One proton and two neutrons in the 0g9/2 shell with pairing and a quadrupole force: bounds on the lowest I = 15/2, T = 1/2 level

One proton and two neutrons occupy one j = 9/2 orbit, a finite basis of 20 states, as in the simplest model of ⁸³Nb on a ⁸⁰Zr core. In MeV,
H = −1.5 n₀ − 0.88 n₁ − 0.65 n₂ − 0.35 n₃ − 0.02 n₄ + 0.29 n₅ + 0.48 n₆ + 0.48 n₇ + 0.18 n₈ − 0.55 n₉,
where n_J counts the pairs of angular momentum J = 0, …, 9 (isospin 1 for even J, 0 for odd). The pair energies are those of a quadrupole–quadrupole attraction, rounded, with a further 0.5 MeV of attraction for J = 0. Bound E, the lowest of the two levels with total spin I = 15/2 and isospin T = 1/2.

Bounds are rounded outwards (lower ones down, upper ones up), and the certificate's collected terms down. Gaps and percentages come from the printed numbers.

⟨H⟩ depends only on the mean n_J ≥ 0, so minimizing it under any conditions that every state obeys bounds E from below. There are 3·2/2 = 3 pairs, so E ≥ 3·(−1.5) = −4.5. Written as a sum over pairs, T² fixes Y = n₀ + n₂ + n₄ + n₆ + n₈ at T(T + 1)/2 + 3·3·1/8 = 3/2. Likewise I² fixes X = 2 n₁ + 6 n₂ + 12 n₃ + 20 n₄ + 30 n₅ + 42 n₆ + 56 n₇ + 72 n₈ + 90 n₉ at I(I + 1) + 3·1·j(j + 1) = 255/4 + 297/4 = 138. These sum rules give −3.01, at n₀ = 35/24, n₈ = 1/24 and n₉ = 3/2.

The square of the rank-k multipole operator (k = 2, …, 9) can't be negative. Recoupled into pairs, it is G_k = 3 + 2 Σ R_k(J) n_J ≥ 0, with R_k(J) = −10(−1)^J{9/2 9/2 J; 9/2 9/2 k} (a 6j symbol). The isovector one (k ≥ 1) is G′_k = 9 + 2 (Σ_(J even) − 3 Σ_(J odd)) R_k(J) n_J ≥ 0. The SO(5) quasi-spin Casimir gives n₀ = [(3 − v)(23 − v)/4 + t(t + 1) − 3/4]/10 at seniority v and reduced isospin t. State counting allows (v, t) = (3, 1/2), so n₀ = 0.

Of these 18 inequalities the minimum violates two. Each step imposes the violated one that raises the bound most. Bounds come from the unrounded minima.
1. Imposing n₀ ≤ 0 gives E ≥ −1.83, at n₁ = 3/44, n₂ = 3/2 and n₉ = 63/44. In its place, G′₁ (which was −1.2) would give −2.86.
2. G′₁ = 9 − (198 n₀ − 570 n₁ + 174 n₂ − 450 n₃ + 118 n₄ − 234 n₅ + 30 n₆ + 78 n₇ − 90 n₈ + 486 n₉)/99 is −3/11 there. Imposing G′₁ ≥ 0 gives E ≥ −1.81, at n₁ ≈ 0.0874, n₂ ≈ 1.47, n₈ ≈ 0.0256 and n₉ ≈ 1.41.
Now all 18 hold. For a certificate, subtract the conditions with rounded multipliers, collect terms, and give all 3 pairs the lowest coefficient:
H ≥ H − 0.775 (−n₀) − 0.0546 G′₁ − 0.599 (Y − 3/2) − 0.0104 (X − 138)
≥ 1.842 − 1.215 n₀ − 1.216 n₁ − 1.216 n₂ − 0.723 n₃ − 0.762 n₄ − 0.152 n₅ − 0.540 n₆ − 0.060 n₇ − 1.218 n₈ − 1.218 n₉
≥ 1.842 − 3·1.218 ≥ −1.82. The unrounded certificate, which isn't printed, proves the stronger −1.81.
Leaving out one group at a time, the linear program falls to −2.86 without seniority and to −1.83 without the G′_k, and can spare the even-rank G_k or the odd-rank G_k.

Trial states in this sector bound E from above. The best I = 15/2, T = 1/2 vector in 12 determinants (8 ms), with n_J ≈ 0, 0, 0, 0.32, 1.09, 0.21, 0.36, 0.0007, 0.04, 0.98, gives E ≤ −0.42. (A state of greatest G₂ does as well, to two decimals.) The best vector's excess of 1.40 MeV over −1.82 comes from the certificate's terms (multiplier times value in the unrounded state), led by 0.456·1.09 for n₄ (36%), 0.0546·4.77 for G′₁ (19%), 0.678·0.363 for n₆ (18%), 1.066·0.206 for n₅ (16%) and 0.495·0.318 for n₃ (11%).

For O of the form a†a†a† (T1) or a†a†a (T2), the three-body terms of O†O + OO† ≥ 0 cancel, which leaves 49 matrix conditions on the n_J, of size ≤ 10. Step 2 violates four, above all T2 at rank 9/2 and isospin 1/2. That one implies −5 n₀ + 217 n₁ − 3 n₂ + 170 n₃ + 27 n₄ + 89 n₅ + 46 n₆ + 33 n₇ + 64 n₈ − 24 n₉ ≥ 0, where step 2 has −18, and this cut alone gives −1.77. With all 49, a minimum (uncertified) has n_J ≈ 0.00, 0.16, 1.38, 0.00, 0.00, 0.00, 0.00, 0.00, 0.12, 1.34.
conditions | E ≥ | gap | time
sum rules | −3.01 | 131% | <1 ms
linear program | −1.81 | 70% | 1 ms
+ T1 | −1.81 | 70% | 20 ms
+ T2 | −1.76 | 68% | 60 ms
Gaps to the upper bound are shares of the 1.98 MeV spread of the pair energies. So −1.76 ≤ E ≤ −0.42 MeV, with the lower bound from the T2 row, whose own certificate isn't printed.

Nearby spins have these numbers of levels, two lower bounds and upper bound.
I | levels | linear program | + T1, T2 | E ≤
7/2 | 3 | −2.01 | −2.01 | −0.86
9/2 | 3 | −2.88 | −2.88 | −2.38
11/2 | 3 | −1.93 | −1.93 | −1.50
13/2 | 3 | −1.88 | −1.88 | −0.97
15/2 | 2 | −1.81 | −1.76 | −0.42
17/2 | 2 | −1.64 | −1.58 | −0.10
19/2 | 2 | −1.43 | −1.38 | 0.30
21/2 | 1 | −1.16 | −1.16 | 0.20
The lowest T = 1/2 level lies at or below −2.38. Run on all 13 possible spins, listed or not, the linear program proves that it has I = 9/2, the least bound among the rest being −2.06 at I = 1/2.